Two-sided bounds on the ionization energies of cyclobutanone

Cyclobutanone, C₄H₆O, has the SMILES O=C1CCC1, whose order numbers its heavy atoms. The conformer taken has these (x, y, z) in Å and their images under x → −x: O1 (0, 0, −2.36), C2 (0, 0.05, −1.16), C3 (−1.11, 0.06, −0.09), C4 (0, −0.17, 0.98), H on C3 (−1.88, −0.71, −0.21), H on C3 (−1.60, 1.03, −0.03), H on C4 (0, 0.54, 1.82), H on C4 (0, −1.18, 1.38). Ĥ is the Coulomb Hamiltonian of 4 electrons (34 more are frozen) in 14 orbitals: 13a′² 6a″² of Hartree–Fock (RHF) in cc-pVDZ, and the 12 virtual combinations closest to the STO-3G space. Its rounded integrals define a finite-basis problem, not the continuum one. Energies are in eV, with totals counted from E(RHF) = −229.813 Eh. The lowest Fock levels are 13a′ −12.97 (35% on O1), 6a″ −10.71 (49% on O1), 14a′ 6.48 (58% on C2), 15a′ 13.05, 7a″ 14.63 (44% on C4) and 16a′ 14.79 (53% on H). Percentages are uncertified weights of orbitals on atoms (all H together) and, below, of vectors in excitations i → a of the RHF determinant (only the largest are listed).

ψ is the lowest of 1625 ¹A′ states (in Cs). Bound the vertical ionization energies I₁ ≤ I₂ ≤ …, counted within each symmetry, to ²A″ and ²A′ states of C₄H₆O⁺ in the same orbitals, with trial spaces of up to n + 1 holes and n particles (1h, 2h1p, …) and sharp floors under higher levels. Bounds are rounded outwards. Widths are taken from the printed bounds; other table entries, intermediate steps and diagnostics use unrounded values.

As exceptions, the intervals for I + ε and comparisons between bounds come from the printed numbers. In the tables, the Ritz value θ₁ is an upper bound, and so is rounded up.

A converged Temple bound fixes ψ's energy at −0.3914. Counted from there, Ritz values θ_j are upper bounds on I_j. Let W be the Gram matrix of their residuals, with W₁₁ = σ₁². Let β_m be level m + 1, rounded down after an untimed diagonalization and proved by a Cholesky factorization, so that I_(m+1) ≥ β_m. If θ_m < β_m, the eigenvalues of the m×m matrix θ_j δ_jk − W_jk/√((β_m − θ_j)(β_m − θ_k)) are lower bounds on I₁ to I_m (Lehmann; Temple for m = 1).

²A″ has 445 states, beginning with 97% 6a″ hole, 98% 13a′ 6a″ → 14a′, 90% 13a′ 6a″ → 14a′ and 85% 13a′ 6a″ → 15a′, and β₁ = 19.18, β₂ = 21.98 and β₃ = 27.90. The bare 6a″ hole has θ = 10.707 + 0.391, and 44% of its variance is from 2h1p terms; its largest part is 25% 13a′² 6a″ → 14a′². At 2h1p, θ₁ = 10.710, θ₂ = 19.227, W₁₁ = 6.362, W₂₂ = 1.543 and |W₁₂| = 0.08873. Temple gives I₁ ≥ 10.710 − 6.362/(19.18 − 10.710) ≈ 9.95. For m = 2 the diagonal is 10.710 − 6.362/11.270 = 10.15 and 19.227 − 1.543/2.753 = 18.67, and the coupling 0.08873/√(11.270×2.753) = 0.0159, so I₁ ≥ 10.14 and I₂ ≥ 18.66.
space | size | ms | θ₁ | σ₁ | I₁ ≥ (m = 1) | I₁ ≥ (m = 2) | I₁ ≥ (m = 3) | I₂ without β₁
1h | 1 | 0.4 | 11.10 | 3.77 | 9.33 | – | – | –
2h1p | 25 | 0.6 | 10.72 | 2.52 | 9.95 | 10.14 | 10.33 | [19.04, 19.23]
3h2p | 169 | 2 | 10.5326 | 0.367 | 10.5169 | 10.5207 | 10.5246 | [19.131, 19.190]
At 2h1p, m = 3 is 2.0 times as tight as Temple.

²A′ has 465 states, beginning with 98% 13a′ hole, 95% 6a″² → 14a′, 95% 13a′² → 14a′ and 77% 6a″² → 15a′, and β₁ = 17.31, β₂ = 23.96 and β₃ = 26.48. The bare 13a′ hole has θ = 12.966 + 0.391, and 25% of its variance is from 2h1p terms; its largest part is 21% 13a′ 6a″² → 8a″². At 2h1p, Temple gives I₁ ≥ 13.194 − 2.750²/(17.31 − 13.194) ≈ 11.35.
space | size | ms | θ₁ | σ₁ | I₁ ≥ (m = 1) | I₁ ≥ (m = 2) | I₁ ≥ (m = 3)
1h | 1 | 0.4 | 13.36 | 3.27 | 10.65 | – | –
2h1p | 25 | 0.6 | 13.20 | 2.75 | 11.35 | 12.48 | 12.58
3h2p | 169 | 2 | 13.018 | 0.558 | 12.944 | 12.988 | 12.988
At 2h1p, m = 3 is 3.0 times as tight as Temple.

The best bounds, including those from β, compare with Koopmans' theorem (ε is the Fock level, as rounded) as follows, for the distinct tabulated levels enclosed to within 2 eV:
state | largest part | I | width/I | Koopmans' −ε | I + ε
1 ²A″ | 97% 6a″ hole | [10.5246, 10.5326] | 0.076% | 10.71 | [−0.1854, −0.1774]
1 ²A′ | 98% 13a′ hole | [12.988, 13.018] | 0.23% | 12.97 | [0.018, 0.048]
2 ²A″ | 98% 13a′ 6a″ → 14a′ | [19.18, 19.190] | 0.052% | – | –